A one-particle bond with moving nuclei: masses 6, 6 and 1 and charges 2/3, 2/3 and −1

In the 3D continuum (ħ = 1), three particles with masses 6, 6 and 1 and charges 2/3, 2/3 and −1 have
H = p₁²/12 + p₂²/12 + p₃²/2 + 4/(9r₁₂) − 2/(3r₁₃) − 2/(3r₂₃).
E is the bottom of the spectrum at zero total momentum, with no exchange symmetry imposed.

Final and intermediate bounds are rounded outwards (lower ones down, upper ones up) unless uncertified, with their coefficients and those of P rounded in the safe direction. Gaps come from the printed bounds.

1. Trial states. Any state's mean energy bounds E from above. With R = r₁₂, take ψ² = Rⁿ exp(−r₁₃ − r₂₃ − (b − 1)R). Integrating out particle 3 leaves R the weight (3 + 3R + R²)Rⁿ⁺²e^(−bR), and a factor 1/r₁₃ replaces the bracket by 3 + 3R. Below, the integrals are in units of n!/bⁿ⁺¹. By parts, ψ = e^(−F) has ⟨pᵢ²⟩ = ⟨∇ᵢ²F⟩/2. With ⟨1/r₂₃⟩ = ⟨1/r₁₃⟩, that gives ⟨p₃²⟩ = ⟨1/r₁₃⟩ and ⟨p₁²⟩ = ⟨p₂²⟩ = ⟨2/r₁₃ + 2(b − 1)/R − n/R²⟩/4. The kinetic energy is T = (7/12)⟨1/r₁₃⟩ + (2(b − 1)⟨1/R⟩ − n⟨1/R²⟩)/24, and the net attraction is V = (4/3)⟨1/r₁₃⟩ − (4/9)⟨1/R⟩. The best dilation gives −V²/(4T). A scan up to n = 24 suggests the last of these:
n = 0, b = 1.3: the norm is 6/1.3² + 18/1.3³ + 24/1.3⁴ ≈ 20.14635, and ⟨1/r₁₃⟩ ≈ (6/1.3² + 18/1.3³)/20.14635 ≈ 0.582899 and ⟨1/R⟩ ≈ (3/1.3 + 6/1.3² + 6/1.3³)/20.14635 ≈ 0.426330.
So T ≤ 0.35069, V ≥ 0.58771 and E ≤ −0.58771²/(4·0.35069) ≤ −0.24623.
n = 2, b = 2.1: the norm is 36/2.1² + 180/2.1³ + 360/2.1⁴ ≈ 46.11042, and ⟨1/r₁₃⟩ ≈ (36/2.1² + 180/2.1³)/46.11042 ≈ 0.598555, ⟨1/R⟩ ≈ (9/2.1 + 36/2.1² + 60/2.1³)/46.11042 ≈ 0.410488 and ⟨1/R²⟩ ≈ (3 + 9/2.1 + 12/2.1²)/46.11042 ≈ 0.217018.
So T ≤ 0.36871, V ≥ 0.61563 and E ≤ −0.61563²/(4·0.36871) ≤ −0.25697.

2. Fixed nuclei, from below. Dropping p₁² and p₂² can only lower E (Brattsev and Epstein). With r₁ and r₂ for r₁₃ and r₂₃, in units of length 3/2, and since 2/3 > 0.666, E is at least 4/9 times the least value of ε + 0.666/R, where ε is the lowest level of h = −∇²/2 − 1/r₁ − 1/r₂ with centres R apart. Put ξ = (r₁ + r₂)/R, η = (r₂ − r₁)/R, x = η² and ψ = (ξ + c)^σ·e^(−pξ)P(x), with σ = 2R/(2p) − 1. Then hψ/ψ + 2p²/R² = (GP/P − f)/(2r₁r₂), where y = 1/(ξ + c),
f = σ[2pc + σ + 1 − 2(p(c² − 1) + cσ)y + (σ − 1)(c² − 1)y²] and GP = (1 − x)(p²P − 2P′ − 4xP″) + 4xP′.
By Barta's inequality, P > 0 and GP ≥ P·max f prove that h is at least −2p²/R². P comes from the power series, and a polynomial is nonnegative on [0, 1] if its coefficients' running sums are.
R = 1, p = 0.856: σ = 2/1.712 − 1 ≈ 0.16822, and c = 0.92 gives f ≤ 0.4615 − 0.0078y + 0.0215y² ≤ 0.4633 for 0 < y ≤ 1/1.92. P = 1 + 0.134x has GP − 0.4633P = 0.001436 + 0.107368424x − 0.098186624x² ≥ 0. So R²ε ≥ −1.465472.
R = 2, p = 1.49: σ = 4/2.98 − 1 ≈ 0.34228, and c = 0.9 gives f ≤ 1.378 − 0.017y + 0.043y² ≤ 1.381 for 0 < y ≤ 1/1.9. P = 1 + 0.41x + 0.05x² has GP − 1.381P = 0.0191 − 0.016069x + 0.131714x² − 0.111005x³ ≥ 0. So R²ε ≥ −4.4402.
R = 3.7, p = 2.38: σ = 7.4/4.76 − 1 ≈ 0.55462, and c = 0.895 gives f ≤ 3.226 − 0.025y + 0.050y² ≤ 3.227 for 0 < y ≤ 1/1.895. P = 1 + 1.218x + 0.384x² + 0.057x³ has GP − 3.227P = 0.0014 + 0.0043532x + 0.0067224x² + 0.3578022x³ − 0.3228708x⁴ ≥ 0. So R²ε ≥ −11.3288.

3. Between those distances. R²ε is concave, since in units of R the operator R²h is linear in R. So it lies above its chords, and for U = ε + 0.666/R:
R ≤ 0.58: the united atom gives R²ε ≥ −2R², and U ≥ −0.852.
0.58 to 1: R²ε ≥ 0.422 − 1.888R, so U ≥ 0.422/R² − 1.222/R ≥ −0.885, with the minimum at R ≈ 0.691.
1 to 2: R²ε ≥ 1.509 − 2.975R, so U ≥ 1.509/R² − 2.309/R ≥ −0.884, with the minimum at R ≈ 1.31.
2 to 3.7: R²ε ≥ 3.665 − 4.053R, so U ≥ 3.665/R² − 3.387/R ≥ −0.783, with the minimum at R ≈ 2.16.
R ≥ 3.7: ε rises with R (Lieb and Simon), so U ≥ −11.3288/3.7² ≥ −0.828.
So E ≥ −(4/9)·0.885 = −59/150 ≥ −0.39334.

Result: −0.39334 ≤ E ≤ −0.25697. The gap is 53.1% of the trial state's total binding, 0.25697. The continuum starts with the atom of particles 1 and 3, at −(6/7)·(2/3)²/2 = −4/21. So the system is bound by at least 0.06649, against 0.05575 from n = 0. The exact fixed-nucleus curve, which guided each R and p, would give −0.360 as the lower bound (uncertified).

Second case. Three particles with masses 6, 6 and 1 and charges 0.8, 0.8 and −1 have
H = p₁²/12 + p₂²/12 + p₃²/2 + 0.64/r₁₂ − 0.8/r₁₃ − 0.8/r₂₃.

1. Trial states. The kinetic energy is T = (7/12)⟨1/r₁₃⟩ + (2(b − 1)⟨1/R⟩ − n⟨1/R²⟩)/24, and the net attraction is V = 1.6⟨1/r₁₃⟩ − 0.64⟨1/R⟩. The best dilation gives −V²/(4T). A scan up to n = 24 suggests the last of these:
n = 0, b = 1.17: the norm is 6/1.17² + 18/1.17³ + 24/1.17⁴ ≈ 28.42935, and ⟨1/r₁₃⟩ ≈ (6/1.17² + 18/1.17³)/28.42935 ≈ 0.549494 and ⟨1/R⟩ ≈ (3/1.17 + 6/1.17² + 6/1.17³)/28.42935 ≈ 0.376140.
So T ≤ 0.32587, V ≥ 0.63846 and E ≤ −0.63846²/(4·0.32587) ≤ −0.3127.
n = 1, b = 1.6: the norm is 18/1.6² + 72/1.6³ + 120/1.6⁴ ≈ 42.919922, and ⟨1/r₁₃⟩ ≈ (18/1.6² + 72/1.6³)/42.919922 ≈ 0.5733788, ⟨1/R⟩ ≈ (6/1.6 + 18/1.6² + 24/1.6³)/42.919922 ≈ 0.3877133 and ⟨1/R²⟩ ≈ (3 + 6/1.6 + 6/1.6²)/42.919922 ≈ 0.2118771.
So T ≤ 0.34503, V ≥ 0.66926 and E ≤ −0.66926²/(4·0.34503) ≤ −0.3245.
n = 3, b = 2.3: the norm is 60/2.3² + 360/2.3³ + 840/2.3⁴ ≈ 70.9474, and ⟨1/r₁₃⟩ ≈ (60/2.3² + 360/2.3³)/70.9474 ≈ 0.57691, ⟨1/R⟩ ≈ (12/2.3 + 60/2.3² + 120/2.3³)/70.9474 ≈ 0.37242 and ⟨1/R²⟩ ≈ (3 + 12/2.3 + 20/2.3²)/70.9474 ≈ 0.16911.
So T ≤ 0.35574, V ≥ 0.68470 and E ≤ −0.68470²/(4·0.35574) ≤ −0.3294.

2. Fixed nuclei, from below. With r₁ and r₂ for r₁₃ and r₂₃, in units of length 5/4, E is at least 0.64 times the least value of ε + 0.8/R, where ε is the lowest level of h = −∇²/2 − 1/r₁ − 1/r₂ with centres R apart.
R = 1.2, p = 0.997: σ = 2.4/1.994 − 1 ≈ 0.20361, and c = 0.92 gives f ≤ 0.6186 − 0.0139y + 0.0250y² ≤ 0.6186 for 0 < y ≤ 1/1.92. P = 1 + 0.187x has GP − 0.6186P = 0.001409 + 0.198192483x − 0.185879683x² ≥ 0. So R²ε ≥ −1.988018.
R = 2.1, p = 1.55: σ = 4.2/3.1 − 1 ≈ 0.35484, and c = 0.9 gives f ≤ 1.471 − 0.017y + 0.044y² ≤ 1.475 for 0 < y ≤ 1/1.9. P = 1 + 0.46x + 0.06x² has GP − 1.475P = 0.0075 + 0.06415x + 0.1505x² − 0.14415x³ ≥ 0. So R²ε ≥ −4.805.
R = 4.9, p = 2.98: σ = 9.8/5.96 − 1 ≈ 0.64430, and c = 0.9 gives f ≤ 4.516 − 0.017y + 0.044y² ≤ 4.520 for 0 < y ≤ 1/1.9. P = 1 + 2.18x + 1.14x² + 0.28x³ has GP − 4.520P = 0.0004 + 0.025272x + 0.011584x² + 2.857256x³ − 2.486512x⁴ ≥ 0. So R²ε ≥ −17.7608.

3. Between those distances. R²ε is concave, since in units of R the operator R²h is linear in R. So it lies above its chords, and for U = ε + 0.8/R:
R ≤ 0.64: the united atom gives R²ε ≥ −2R², and U ≥ −0.75.
0.64 to 1.2: R²ε ≥ 0.517 − 2.088R, so U ≥ 0.517/R² − 1.288/R ≥ −0.803, with the minimum at R ≈ 0.803.
1.2 to 2.1: R²ε ≥ 1.767 − 3.130R, so U ≥ 1.767/R² − 2.33/R ≥ −0.769, with the minimum at R ≈ 1.52.
2.1 to 4.9: R²ε ≥ 4.913 − 4.628R, so U ≥ 4.913/R² − 3.828/R ≥ −0.746, with the minimum at R ≈ 2.57.
R ≥ 4.9: ε rises with R (Lieb and Simon), so U ≥ −17.7608/4.9² ≥ −0.740.
So E ≥ −0.64·0.803 ≥ −0.5140.

Result: −0.5140 ≤ E ≤ −0.3294. The gap is 56.0% of the trial state's total binding, 0.3294. The continuum starts with the atom of particles 1 and 3, at −(6/7)·0.8²/2 = −48/175. So the system is bound by at least 0.0551, against 0.0384 from n = 0. The exact fixed-nucleus curve would give −0.458 as the lower bound (uncertified).